Forces and potentials from energy bounds for ¹A₁, ³A₁ and ³B₂ in two electrons on charges 3/2, 1, 1 and 1 (60° rhombus, R = 2 bohr)

Two electrons move in the continuum around fixed point charges: X(1), X(2), X(3) and X(4) go round a rhombus of side R, whose angle at X(1) is 60°, where R = 2. In atomic units Ĥ = h₁ + h₂ + 1/r₁₂, with h = −∇²/2 − (3/2)/r_X(1) − 1/r_X(2) − 1/r_X(3) − 1/r_X(4). Energies omit the Coulomb energy among the centres, 3·1/2 + 2·(3/2)/2 + (3/2)/3.464 ≈ 3.433. The point group is C2v, with X(1) at (0, 0, 1.54), X(2) at (0, 1.00, −0.19), X(3) at (0, 0, −1.92) and X(4) at (0, −1.00, −0.19). In each of the sectors ¹A₁ (totally symmetric), ³A₁ and ³B₂ (transforming like y), the levels are E₀ ≤ E₁ ≤ …, with each multiplet counted once. What does an enclosure of E₀ prove about the exact state?

Bounds are rounded outwards (lower ones and ρ down, upper ones up), and the factor 2λ + 2c − s is rounded up. Relative widths come from the printed numbers.

Certified lower bounds on the levels of h include −2.6039 (1a₁), −2.1137 (2a₁), −1.7877 (1b₂), −1.5209 (3a₁), −1.1325 (4a₁) and −1.0862 (2b₂). Their sums bound the levels of Ĥ, as the repulsion is positive. Bazley's projection, 1/r₁₂ ≥ (Q r₁₂ Q)⁻¹ with Q spanned by the pairs of 36 orbitals, restores part of it:

sector | some low configurations without repulsion | Bazley's E₀ ≥ | Bazley's E₁ ≥
¹A₁ | (1a₁)² −5.2078, 1a₁ 2a₁ −4.7176, (2a₁)² −4.2274 | −4.5814 | −4.0523
³A₁ | 1a₁ 2a₁ −4.7176, 1a₁ 3a₁ −4.1248, 1a₁ 4a₁ −3.7364 | −4.2983 | −3.7237
³B₂ | 1a₁ 1b₂ −4.3916, 2a₁ 1b₂ −3.9014, 1a₁ 2b₂ −3.6901 | −3.9458 | −3.4681

A normalized ψ of K correlated Gaussians has λ = ⟨Ĥ⟩ and r = (Ĥ − λ)ψ. Even with half its kinetic energy, h is certified to stay above −4. So with T the electrons' kinetic energy and any s > 0, Ĥ + c ≥ (T + s)/2 for c = 8 + s/2. Given ρ ≤ E₁ and μ ≥ ⟨r|(Ĥ + c)⁻¹|r⟩, the weighted Temple inequality bounds λ − E₀ by ε = μ(ρ + c)/(ρ − λ). Where Bazley's bound on E₀ is closer, ε is the distance to that. The part χ of ψ orthogonal to the exact state lies above ρ and has ⟨χ|Ĥ − E₀|χ⟩ ≤ ε, so ‖χ‖² ≤ b = ε/(ρ − λ) and ⟨χ|T|χ⟩ ≤ τ = 2ε + (2λ + 2c − s)b. By hydrogen's inequality ⟨χ|1/r|χ⟩ ≤ ‖χ‖‖∇χ‖, its 1/r₁₂ is at most √(bτ), and its Σ1/r over both electrons twice that. For an operator A ≥ 0, √⟨A⟩ obeys the triangle inequality, so the exact mean lies between the two values (√⟨ψ|A|ψ⟩ ± √⟨χ|A|χ⟩)², once the larger is divided by 1 − b. Each step is rounded outwards, with μ covering the rounding of λ, and each ± has one more unit in its last digit for the rounding of the root before it.

¹A₁ has ρ = −4.053, s = 2 and c = 9. Some smaller bases give:

K | λ | μ | ε | b | τ | √(T in ψ) ± √τ | exact T
32 | −4.5582 | 0.00311 | 0.0232 | 0.0460 | 0.364 | 1.243 ± 0.605 | [0.4, 3.6]
64 | −4.55947 | 0.000426 | 0.00417 | 0.00824 | 0.0652 | 1.244 ± 0.257 | [0.9, 2.3]
128 | −4.559622 | 5.64×10⁻⁵ | 0.000551 | 0.00109 | 0.00862 | 1.2440 ± 0.0930 | [1.32, 1.79]

At K = 256 (100 s), λ = −4.5596404 and μ = 7.14×10⁻⁶. Rounding up, ε = 0.0000698, b = 0.0000698/0.5066404 = 0.000138, τ = 2·0.0000698 + 6.89·0.000138 = 0.00110 and √(bτ) = 0.000390.

A | mean in ψ | its root ± √(bound in χ) | exact mean | relative width
T | 1.54766 | 1.2440 ± 0.0333 | [1.46, 1.64] | 12%
1/r₁₂ | 0.56035 | 0.7486 ± 0.0199 | [0.531, 0.591] | 11%
Σ1/r_X(1) | 1.85905 | 1.3635 ± 0.0281 | [1.78, 1.94] | 8.6%
Σ1/r_X(2) | 1.45238 | 1.2051 ± 0.0281 | [1.38, 1.53] | 10%
Σ1/r_X(3) | 0.97432 | 0.9871 ± 0.0281 | [0.91, 1.04] | 13%

³A₁ has ρ = −3.724, s = 2 and c = 9. Some smaller bases give:

K | λ | μ | ε | b | τ | √(T in ψ) ± √τ | exact T
32 | −4.2901 | 0.00212 | 0.0082 | 0.0145 | 0.124 | 1.405 ± 0.354 | [1.1, 3.2]
64 | −4.29094 | 0.000304 | 0.00283 | 0.00500 | 0.0428 | 1.405 ± 0.208 | [1.4, 2.7]
128 | −4.291054 | 3.83×10⁻⁵ | 0.000357 | 0.000630 | 0.00539 | 1.4050 ± 0.0736 | [1.77, 2.19]

At K = 256 (98 s), λ = −4.2910682 and μ = 5.35×10⁻⁶. Rounding up, ε = 0.0000498, b = 0.0000498/0.5670682 = 8.79×10⁻⁵, τ = 2·0.0000498 + 7.42·8.79×10⁻⁵ = 0.000752 and √(bτ) = 0.000258.

A | mean in ψ | its root ± √(bound in χ) | exact mean | relative width
T | 1.97402 | 1.4050 ± 0.0276 | [1.89, 2.06] | 8.6%
1/r₁₂ | 0.40380 | 0.6355 ± 0.0162 | [0.383, 0.425] | 10%
Σ1/r_X(1) | 1.92773 | 1.3884 ± 0.0229 | [1.86, 2.00] | 7.3%
Σ1/r_X(2) | 1.29972 | 1.1401 ± 0.0229 | [1.24, 1.36] | 9.2%
Σ1/r_X(3) | 1.17785 | 1.0853 ± 0.0229 | [1.128, 1.229] | 8.6%

³B₂ has ρ = −3.469, s = 2 and c = 9. Some smaller bases give:

K | λ | μ | ε | b | τ | √(T in ψ) ± √τ | exact T
32 | −3.9358 | 0.00207 | 0.0100 | 0.0215 | 0.195 | 1.355 ± 0.443 | [0.8, 3.4]
64 | −3.93659 | 0.000354 | 0.00419 | 0.00897 | 0.0814 | 1.355 ± 0.287 | [1.1, 2.8]
128 | −3.936719 | 5.87×10⁻⁵ | 0.000695 | 0.00149 | 0.0136 | 1.355 ± 0.118 | [1.53, 2.18]

At K = 256 (110 s), λ = −3.936739 and μ = 8.72×10⁻⁶. Rounding up, ε = 0.000104, b = 0.000104/0.467739 = 0.000223, τ = 2·0.000104 + 8.13·0.000223 = 0.00203 and √(bτ) = 0.000673.

A | mean in ψ | its root ± √(bound in χ) | exact mean | relative width
T | 1.83612 | 1.3550 ± 0.0452 | [1.71, 1.97] | 14%
1/r₁₂ | 0.43400 | 0.6588 ± 0.0261 | [0.400, 0.470] | 16%
Σ1/r_X(1) | 1.51608 | 1.2313 ± 0.0368 | [1.42, 1.61] | 13%
Σ1/r_X(2) | 1.53188 | 1.2377 ± 0.0368 | [1.44, 1.63] | 12%
Σ1/r_X(3) | 0.86898 | 0.9322 ± 0.0368 | [0.80, 0.94] | 16%

The total energy E is E₀ ∈ [λ − ε, λ] plus the centres' own [3.4330, 3.4331]. The virial theorem gives the force on a uniform stretch, −R dE/dR = E + ⟨T⟩:

state | E | E + ⟨T⟩ | dE/dR | the frame tends to
¹A₁ | [−1.1268, −1.1265] | [0.3332, 0.5135] | [−0.257, −0.166] | expand
³A₁ | [−0.8582, −0.8579] | [1.0318, 1.2021] | [−0.602, −0.515] | expand
³B₂ | [−0.5039, −0.5036] | [1.2061, 1.4664] | [−0.74, −0.60] | expand

The exact means are ordered (with overlapping ones in braces) as follows.
T: ¹A₁ < {³B₂, ³A₁}
1/r₁₂: {³A₁, ³B₂} < ¹A₁
Σ1/r_X(1): ³B₂ < {¹A₁, ³A₁}
Σ1/r_X(2): ³A₁ < {¹A₁, ³B₂}
Σ1/r_X(3): {³B₂, ¹A₁} < ³A₁